Exactly solvable pieces for the mixed-spin (1, 1/2) Heisenberg model on the two-sublattice square-octagon lattice, J = (1, 2/3)

Spins 1 (A sites) and 1/2 (B sites) sit on the infinite square-octagon lattice (4.8²). Its 2D cell has eight sites (A1 to A4, B1 to B4), and B3(0,−1) is B3 shifted by (0,−1) cells. Each cell's twelve bonds form two symmetry classes:
class 1, J₁ = 1: A1–B3, A1–B4, A2–B1, A2–B2, A3–B1, A3–B2, A4–B3, A4–B4 (making squares)
class 2, J₂ = 2/3: A1–B1, A2–B3(0,−1), A3–B4(−1,0), A4–B2(1,1) (making dimers)
H = Σ J Sᵢ·Sⱼ counts each bond once, with ħ = 1. Bound the ground-state energy per site, e.

Decimal bounds are rounded outwards (lower ones down, upper ones up). Gaps and percentages come from the printed numbers.

Let cₖ be the mean of ⟨S·S⟩ over class k. The classes have 1 and 1/2 bonds per site, so e = c₁ + (1/3)c₂. An operator inequality on a small piece, averaged over its symmetry copies, constrains c₁ and c₂ in any state. Minimizing e under such constraints gives a lower bound. A piece's sites are numbered as listed, and a sum of spins shares its letter with its quantum number.

Single bonds allow −1 ≤ c₁, c₂ ≤ 1/2 for spins 1/2 and 1, so e ≥ −4/3, with the optimum c = (−1, −1).

Stars.
(a) On the two-arm star {B1, A2, A3}, K = S₂+S₃ and T = S₁+K give S₁·K = (1/2)T(T+1) − (1/2)K(K+1) − 3/8, with minimum −3/2 at (K, T) = (2, 3/2) (next −1 at (1, 1/2), then 0 at (0, 1/2)). Its two bonds of class 1 give 2c₁ ≥ −3/2, which the last optimum's −2 violates.
(b) On the three-arm star {B1, A1, A2, A3}, K = S₂+S₃+S₄ and T = S₁+K give S₁·K = (1/2)T(T+1) − (1/2)K(K+1) − 3/8, with minimum −2 at (K, T) = (3, 5/2) (next −3/2 at (2, 3/2), then −1 at (1, 1/2)). Its bonds 1–3, 1–4 (class 1) and 1–2 (class 2) give 2c₁ + c₂ ≥ −2, which the last optimum's −3 violates.
By (a) and (b), e = (1/6)(2c₁) + (1/3)(2c₁ + c₂) ≥ −1/4 − 2/3 = −11/12, now at c = (−3/4, −1/2).

Complete multipartite pieces.
(c) On the square {B3, B4, A1, A4} (opposite corners first), K = S₁+S₂, L = S₃+S₄ and T = K+L give K·L = (1/2)T(T+1) − (1/2)L(L+1) − (1/2)K(K+1), with minimum −3 at (K, L, T) = (1, 2, 1) (next −2 at (1, 1, 0)). Its four bonds of class 1 give 4c₁ ≥ −3, which the last optimum's −3 just meets.
They gain nothing, as c = (−3/4, −1/2) still satisfies the one inequality kept for these pieces.

Trial states give upper bounds.
Put B1, B2, B3 and B4 down and A1, A2, A3 and A4 up in every cell. Then 8 of 8 and 4 of 4 bonds are antiparallel, so c = (−1/2, −1/2) and e ≤ −2/3 < −0.6666.
On each antiparallel bond, with i up and j down, now apply exp(−2iθ SˣᵢSʸⱼ), and write s = sin θ, u = cos θ. These gates commute, and a partner of spin S shortens a site's mean spin by u^(2S). Summing 2S over a site's partners gives m = 3 (A1, A2, A3, A4) and 6 (B1, B2, B3, B4). With g = uᵐ⁻¹, a gated bond's ⟨S·S⟩ is multiplied by gᵢgⱼ + s(gᵢ + gⱼ):
  c₁ = −(1/2)u⁷ − (1/2)su² − (1/2)su⁵
  c₂ = −(1/2)u⁷ − (1/2)su² − (1/2)su⁵
At s = 0.24, c ≈ (−0.622797, −0.622797) and e ≤ −0.8303.
Or isolate the squares {B3, B4, A1, A4} and {B1, B2, A2, A3}, repeated in every cell. Rotation-averaged ground states make all other bonds vanish. On {B3, B4, A1, A4}, the levels are those of (c). So e ≤ (−2 × 3)/8 = −3/4 = −0.75.

Each row keeps the pieces above it, except in the last column. Gaps run from the exact fractions above to the −0.8303 of the gated state, relative to its magnitude.
pieces added | inequalities kept for these pieces (the strongest for each left side) | e ≥ | gap | e ≥ from these and single bonds
single bonds | 4 | −1.3334 | 61% | −1.3334
stars | 3 | −0.9167 | 10% | −0.9167
complete multipartite pieces | 1 | −0.9167 | 10% | −1.0834
The last column also rests on:
  for complete multipartite pieces, e = (1/3)c₂ + (1/4)(4c₁) ≥ −1/3 − 3/4 = −13/12
Of the inequalities kept in all rows together, one isn't printed above, as no bound in the table needs it.

So −0.9167 ≤ e ≤ −0.8303. The gated state leaves slack 0.2544 in (a) and 0.1316 in (b). Multiplied by 1/6 and 1/3, that is 49% and 51% of the gap of 0.0864. With e ≤ −0.8303, the inequalities above force −0.750 ≤ c₁ ≤ −0.496; c₂ ≤ −0.240.

Varying J₂ alone needs no new inequality. The bound is then a broken line:
J₂ | optimal c | e ≥
0 to 1 | (−3/4, −1/2) | −3/4 − (1/4)J₂
1 to 2 | (−1/2, −1) | −1/2 − (1/2)J₂